Order of two Bloch levels at Γ in a monoclinic lattice with space group P2₁/c

A particle in the infinite continuum has H = −∇² + V, with

V = −0.1 C₁ + 0.2 C₂ − 0.1 C₃
C₁ = cos x
C₂ = sin x sin y
C₃ = cos(x + z) cos y

The coordinates are the phases bᵢ·r of the cell's reciprocal basis, so ∇² = ∂x² + 0.5∂x∂z + 0.75∂y² + 2∂z², with energies in units of ħ²b₁²/2m. Reciprocal vectors G = (h, j, l) have integer entries, and |G|² = h² + 0.5hl + 0.75j² + 2l².

At Bloch vector k = (0, 0, 0), sector A is even under (x, y, z) → (x, −y + π, z + π), and odd under (−x, −y, −z). Sector B is odd under (−x, y + π, −z + π) and (x, −y + π, z + π). Bound their lowest levels, E_A and E_B, and Δ = E_B − E_A.

Bounds are rounded outwards (lower ones down, upper ones up). Percentages, and bounds on Δ for this V, come from the printed numbers.

Term by term V ≥ −(0.1×1 + 0.2×1 + 0.1×1) = −0.4, and subdividing the cell proves V ≥ v = −0.251.

Sector A has symmetrized waves of kinetic energy 0.75, 1, 1.75, …, of which nine are needed.

function | kinetic energy t | mean square
f₁ = sin y | 0.75 | 1/2
f₂ = sin x | 1 | 1/2
f₃ = cos x sin y | 1.75 | 1/4
f₄ = cos y sin z | 2.75 | 1/4
f₅ = sin 2x | 4 | 1/2
f₆ = sin x cos 2y | 4 | 1/4
f₇ = cos 2x sin y | 4.75 | 1/4
f₈ = cos(x + z) sin 2y | 6.5 | 1/4
f₉ = sin(2x + z) cos y | 7.75 | 1/4

C₁f₁ = f₃
C₂f₁ = (1/2) f₂ − (1/2) f₆
C₃f₁ = (1/2) f₈
Vf₁ = 0.1 f₂ − 0.1 f₃ − 0.1 f₆ − 0.05 f₈
C₁f₂ = (1/2) f₅
C₂f₂ = (1/2) f₁ − (1/2) f₇
C₃f₂ = −(1/2) f₄ + (1/2) f₉
Vf₂ = 0.1 f₁ + 0.05 f₄ − 0.05 f₅ − 0.1 f₇ − 0.05 f₉

So f₁ has energy θ = 0.75, and squared couplings (after normalization) w₂ = 0.1² = 0.01, w₃ = 0.1²/2 = 0.005, w₆ = 0.1²/2 = 0.005 and w₈ = 0.05²/2 = 0.00125. Orthogonal to f₁ and f₂, H ≥ t + v ≥ 1.75 − 0.251 = 1.499. So E = 0.707 is a lower bound if the Schur complement of H − E on f₁ and f₂ is nonnegative. Each other function lowers that by at most the product of its couplings over t + v − E, which leaves 1/2 × [[a, b], [b, c]], with
a = 0.043 − 0.005/0.792 − 0.005/3.042 − 0.00125/5.542 ≥ 0.0348
c = 0.293 − 0.00125/1.792 − 0.0025/3.042 − 0.005/3.792 − 0.00125/6.792 ≥ 0.2899
b = 0.1
As a > 0 and ac ≥ b², E_A ≥ 0.707. From above, f₁ + u f₂ has energy (0.75 + 0.2 u + u²)/(1 + u²), and u = −0.35 gives E_A ≤ 0.715.

Sector B starts at t = 0.75, 1.75, 2, …, of which eleven are needed.

function | t | mean square
g₁ = cos y | 0.75 | 1/2
g₂ = cos x cos y | 1.75 | 1/4
g₃ = cos z | 2 | 1/2
g₄ = cos(x + z) | 3.5 | 1/2
g₅ = sin x sin 2y | 4 | 1/4
g₆ = cos 2x cos y | 4.75 | 1/4
g₇ = cos 2y cos z | 5 | 1/4
g₈ = cos(x + z) cos 2y | 6.5 | 1/4
g₉ = sin 2x sin 2y | 7 | 1/4
g₁₀ = cos(2x + z) | 7 | 1/2
g₁₁ = cos(2x + z) cos 2y | 10 | 1/4

C₁g₁ = g₂
C₂g₁ = (1/2) g₅
C₃g₁ = (1/2) g₄ + (1/2) g₈
Vg₁ = −0.1 g₂ − 0.05 g₄ + 0.1 g₅ − 0.05 g₈
C₁g₂ = (1/2) g₁ + (1/2) g₆
C₂g₂ = (1/4) g₉
C₃g₂ = (1/4) g₃ + (1/4) g₇ + (1/4) g₁₀ + (1/4) g₁₁
Vg₂ = −0.05 g₁ − 0.025 g₃ − 0.05 g₆ − 0.025 g₇ + 0.05 g₉ − 0.025 g₁₀ − 0.025 g₁₁

Here θ = 0.75, and w₂ = 0.1²/2 = 0.005, w₄ = 0.05² = 0.0025, w₅ = 0.1²/2 = 0.005 and w₈ = 0.05²/2 = 0.00125. Keeping g₁ and g₂, with E = 0.7421 below 2 − 0.251:
a = 0.0079 − 0.0025/2.5069 − 0.005/3.0069 − 0.00125/5.5069 ≥ 0.00501
c = 0.50395 − 0.000625/1.0069 − 0.00125/3.7569 − 0.0003125/4.0069 − 0.001875/6.0069 − 0.0003125/9.0069 ≥ 0.50257
b = −0.05
As a > 0 and ac ≥ b², E_B ≥ 0.7421. From above, g₁ + u g₂ has energy (0.75 − 0.1 u + 0.875 u²)/(1 + 0.5 u²), and u = 0.1 gives E_B ≤ 0.7451.

So far 0.0271 ≤ Δ ≤ 0.0381, which already puts A lower. Now let P project on a sector's n functions of least kinetic energy, listed above or not. Ritz's upper bound ignores the rest. Schur's lower bound keeps the couplings to them, but lowers V to −0.251 among them. Aronszajn's lowers W = V + 0.251 ≥ 0 to WP(PWP)⁻¹PW, and also bounds the second level, which Temple's inequality needs.

sector | n | Ritz (upper) | Schur | Aronszajn | Temple | (upper − best lower)/splitting | time
A | 1 | 0.750 | 0.645 | 0.665 | 0.561 | 253% | 5 ms
A | 3 | 0.7107 | 0.7086 | 0.7086 | 0.6898 | 6.3% | 4 ms
A | 7 | 0.70909 | 0.70874 | 0.70874 | 0.70377 | 1.0% | 5 ms
A | 17 | 0.70876311 | 0.70876238 | 0.70876239 | 0.70874218 | 0.0021% | 4 ms
A | 38 | 0.70876247 | 0.70876240 | 0.70876240 | 0.70875987 | 0.00021% | 8 ms
B | 1 | 0.7500 | 0.7405 | 0.7408 | 0.7322 | 27% | 4 ms
B | 3 | 0.7451 | 0.7421 | 0.7421 | 0.7362 | 8.9% | 4 ms
B | 7 | 0.7442 | 0.7422 | 0.7422 | 0.7378 | 6.0% | 4 ms
B | 16 | 0.7423663 | 0.7423597 | 0.7423597 | 0.7423241 | 0.020% | 5 ms
B | 36 | 0.74236007 | 0.74235995 | 0.74235995 | 0.74235868 | 0.00036% | 7 ms

Hence 0.03359748 ≤ Δ ≤ 0.03359767, and A is lower. Among all the levels at this k (uncertified), E_A is band 2 and E_B is band 3.

First-order perturbation theory gives Δ = 0, missing the splitting. Second order gives 0.75 − 0.01/0.25 − 0.005/1 − 0.005/3.25 − 0.00125/5.75 ≈ 0.7032441 for A, which is provably too low, by about 16% of |Δ|. For B it gives 0.75 − 0.005/1 − 0.0025/2.75 − 0.005/3.25 − 0.00125/5.75 ≈ 0.7423351, which is provably too low, by about 0.074% of |Δ|.

By Hellmann–Feynman, ⟨C⟩ is a level's slope in that term's amplitude. Every term has mean 0 in f₁ and g₁. The means in the converged states are uncertified, and the last column is proved.

term | mean in state A | in state B | Δ without the term
C₁ | 0.09 | 0.10 | [0.0341, 0.0342]
C₂ | −0.32 | −0.02 | [−0.000914, −0.000913]
C₃ | 0.01 | 0.02 | [0.0344, 0.0345]

Removing C₂ reverses the order.